Free energy of the Ising antiferromagnet on the simple cubic lattice with two types of bond

The infinite simple cubic lattice has sites A and B in each cell (x,y,z). With a bare letter meaning cell 0, the bonds of type 1 are the translates of A–A(0,0,1), A–B, A–B(−1,0,0) and B–B(0,1,0); those of type 2 are the translates of A–A(0,1,0) and B–B(0,0,1). Each site has a spin + or −, and δᵢⱼ is 1 for equal spins and 0 otherwise. The Boltzmann weight has a factor (4/5)^δᵢⱼ for each bond of type 1 and (3/4)^δᵢⱼ for each bond of type 2. Up to a shift of the energy's zero, that is H = −ΣJσᵢσⱼ with βJ₁ = −0.112 and βJ₂ = −0.144. Z sums these weights on a box of N sites with free boundaries. Bound p = lim (ln Z)/N, which is −βf per site.

Bounds are rounded outwards (lower ones down, upper ones up). Gaps and percentages come from the printed numbers.

The best product state found is uniform. By Gibbs–Bogoliubov, p is at least any state's entropy plus its mean log weight, here ln 2 + ln(4/5) + (1/2) ln(3/4), so p ≥ 0.3261.

Order the sites by z, then y, then x, then letter, and write the weight as a product of one factor W per site, which depends on that site and on a few earlier ones, its shield. Summing over the last site turns its W into a number R(shield), and so on backwards, so each site multiplies Z by between min R and max R. Moving a positive factor from some sites in one W to their translates in another leaves p unchanged, and can make R more even. Each site is numbered 0, and its shield 1, 2, … is the first k of its list.
A: B(−1,0,0), A(0,−1,0), A(0,0,−1), A(0,1,−1), B(0,0,−1), B(0,−1,0), B(0,1,−1), A(0,2,−1), B(−1,1,−1), A(1,−1,0), A(1,0,−1), B(0,2,−1), B(−1,2,−1), A(1,1,−1)
B: A, B(0,−1,0), B(0,0,−1), A(1,−1,0), B(0,1,−1), A(1,0,−1), A(1,1,−1), B(0,2,−1), B(1,0,−1), B(1,−1,0), A(0,1,−1), B(1,1,−1), A(1,2,−1), A(0,−1,0)
Shield states are listed up to reversing all spins.

With nothing moved, only the sites that interact with site 0 matter.
A: W = (4/5)^(δ₀₁ + δ₀₃) · (3/4)^δ₀₂, so R(+++) = 12/25 + 1 = 37/25, R(++−) = R(+−−) = 3/5 + 4/5 = 7/5, R(+−+) = 16/25 + 3/4 = 139/100.
B: W = (4/5)^(δ₀₁ + δ₀₂) · (3/4)^δ₀₃, so R(+++) = 12/25 + 1 = 37/25, R(++−) = 16/25 + 3/4 = 139/100, R(+−+) = R(+−−) = 3/5 + 4/5 = 7/5.
Hence 139/100 × 139/100 ≤ e^(2p) ≤ 37/25 × 37/25, and 0.329 ≤ p ≤ 0.393.

At k = 4, move factors from 2,3 of A to 0,4 of A and 1,2 of A to 0,4 of B.
A: W = (4/5)^(δ₀₁ + δ₀₃) · (3/4)^δ₀₂ · (26/25)^(δ₀₄ − δ₁₂ − δ₂₃), so R(++++) = 0.4615 + 0.9246 ≈ 1.386, R(+++−) = 0.4438 + 0.9615 ≈ 1.405, R(++−+) = R(+−−−) = 0.600 + 0.769 = 1.369, R(++−−) = R(+−−+) = 0.577 + 0.800 = 1.377, R(+−++) = 0.666 + 0.750 = 1.416, R(+−+−) = 0.640 + 0.780 = 1.420.
B: W = (4/5)^(δ₀₁ + δ₀₂) · (3/4)^δ₀₃ · (26/25)^δ₀₄, so R(++++) = 0.499 + 1 = 1.499, R(+++−) = 0.480 + 1.040 = 1.520, R(++−+) = 0.666 + 0.750 = 1.416, R(++−−) = 0.640 + 0.780 = 1.420, R(+−++) = R(+−−−) = 0.624 + 0.800 = 1.424, R(+−+−) = R(+−−+) = 0.600 + 0.832 = 1.432.
Hence, rounding outwards, 1.369 × 1.415 ≤ e^(2p) ≤ 1.420 × 1.520, and 0.330 ≤ p ≤ 0.385.

At k = 5, move factors from 2,3 of A to 0,4 of A; 1,2 of A to 0,4 of B; 1,3 of B to 0,5 of A and 2,3 of B to 0,5 of B.
A: W = (4/5)^(δ₀₁ + δ₀₃) · (3/4)^δ₀₂ · (27/26)^(δ₀₄ + δ₀₅ − δ₁₂ − δ₂₃), so R(+++++) = 1.407, R(++++−) = R(+++−+) = 1.425, R(+++−−) = 1.445, R(++−++) = R(+−−−−) = 0.623 + 0.770 = 1.393, R(++−−−) = R(+−−++) = 1.409, R(+−+++) = 1.440, R(+−++−) = R(+−+−+) = 1.443, R(+−+−−) = 0.640 + 0.809 = 1.449, and otherwise R = 1.400.
B: W = (4/5)^(δ₀₁ + δ₀₂) · (3/4)^δ₀₃ · (27/26)^(δ₀₄ + δ₀₅ − δ₁₃ − δ₂₃), so R(+++++) = 1.407, R(++++−) = R(+++−+) = 1.425, R(+++−−) = 1.445, R(++−++) = 1.440, R(++−+−) = R(++−−+) = 1.443, R(++−−−) = 0.640 + 0.809 = 1.449, R(+−+++) = R(+−−−−) = 0.623 + 0.770 = 1.393, R(+−+−−) = R(+−−++) = 1.409, and otherwise R = 1.400.
Hence, rounding outwards, 1.393 × 1.393 ≤ e^(2p) ≤ 1.449 × 1.449, and 0.331 ≤ p ≤ 0.371.

At k = 6, move factors from 2,3 of A to 0,4 of A; 1,2 of A to 0,4 of B; 1,3 of A to 0,6 of B; 1,2 of B to 0,6 of A; 1,3 of B to 0,5 of A and 2,3 of B to 0,5 of B.
A: W = (4/5)^(δ₀₁ + δ₀₃) · (3/4)^δ₀₂ · (36/35)^(δ₀₄ + δ₀₅ − δ₁₂ − δ₂₃) · (43/44)^(−δ₀₆ + δ₁₃). The 32 sums run from R(++++++) = 0.480 + 0.924 = 1.404 to R(+++−−−) = 0.443 + 1 = 1.443.
B: W = (4/5)^(δ₀₁ + δ₀₂) · (3/4)^δ₀₃ · (36/35)^(δ₀₄ + δ₀₅ − δ₁₃ − δ₂₃) · (44/43)^(δ₀₆ − δ₁₂). The 32 sums run from R(++++++) = 0.480 + 0.924 = 1.404 to R(+++−−−) = 0.443 + 1 = 1.443.
Hence, rounding outwards, 1.403 × 1.403 ≤ e^(2p) ≤ 1.444 × 1.444, and 0.338 ≤ p ≤ 0.368.

Next, arbitrary moved factors are optimized for each side separately, the lower one by a local search. The upper bound is then the Markov entropy decomposition, which replaces the entropy per site by that of a site given its shield. Gaps are relative to Δ = p − 0.3262, the gain over uniformly random states, which is 0.0235 at the midpoint of the best bounds.
k | shield states | p ≥ | p ≤ | gap/Δ | time
3 | 8 | 0.329 | 0.393 | 272% | 0.07 s
4 | 16 | 0.332 | 0.378 | 196% | 0.08 s
5 | 32 | 0.336 | 0.368 | 136% | 0.1 s
6 | 64 | 0.344 | 0.357 | 55% | 0.1 s
8 | 256 | 0.3459 | 0.3540 | 34% | 0.2 s
10 | 1,024 | 0.3475 | 0.3525 | 21% | 0.4 s
12 | 4,096 | 0.3485 | 0.3514 | 12% | 2 s
14 | 16,384 | 0.3487 | 0.3507 | 8.5% | 15 s

Adding B(0,−1,0) for A and A(1,0,−1) for B at k = 6 divides the gap by 2.5, while adding A(0,1,−1) for A and A(1,−1,0) for B at k = 4 removes 28% of it. The Bethe approximation, 0.3489, is not excluded by the bounds. At k = 8, the upper bound is 0.393 with nothing moved, no better with one-site factors and 0.3540 with pairs, as with all factors.

The local distribution that attains the k = 14 upper bound has, uncertified, ⟨δᵢⱼ⟩ = 0.433 on type 1 and ⟨δᵢⱼ⟩ = 0.419 on type 2, against 0.500 and 0.500 in the product state. With the weight (3/4)^(δᵢⱼ) changed to w^(δᵢⱼ), w = 15/22 gives p ≤ 0.3121 and w = 33/40 gives p ≤ 0.3920. As p is convex in ln w, with slope ⟨δᵢⱼ⟩ on type 2, chords to p ≥ 0.3487 prove 0.384 ≤ ⟨δᵢⱼ⟩ ≤ 0.455, averaged over bonds of type 2.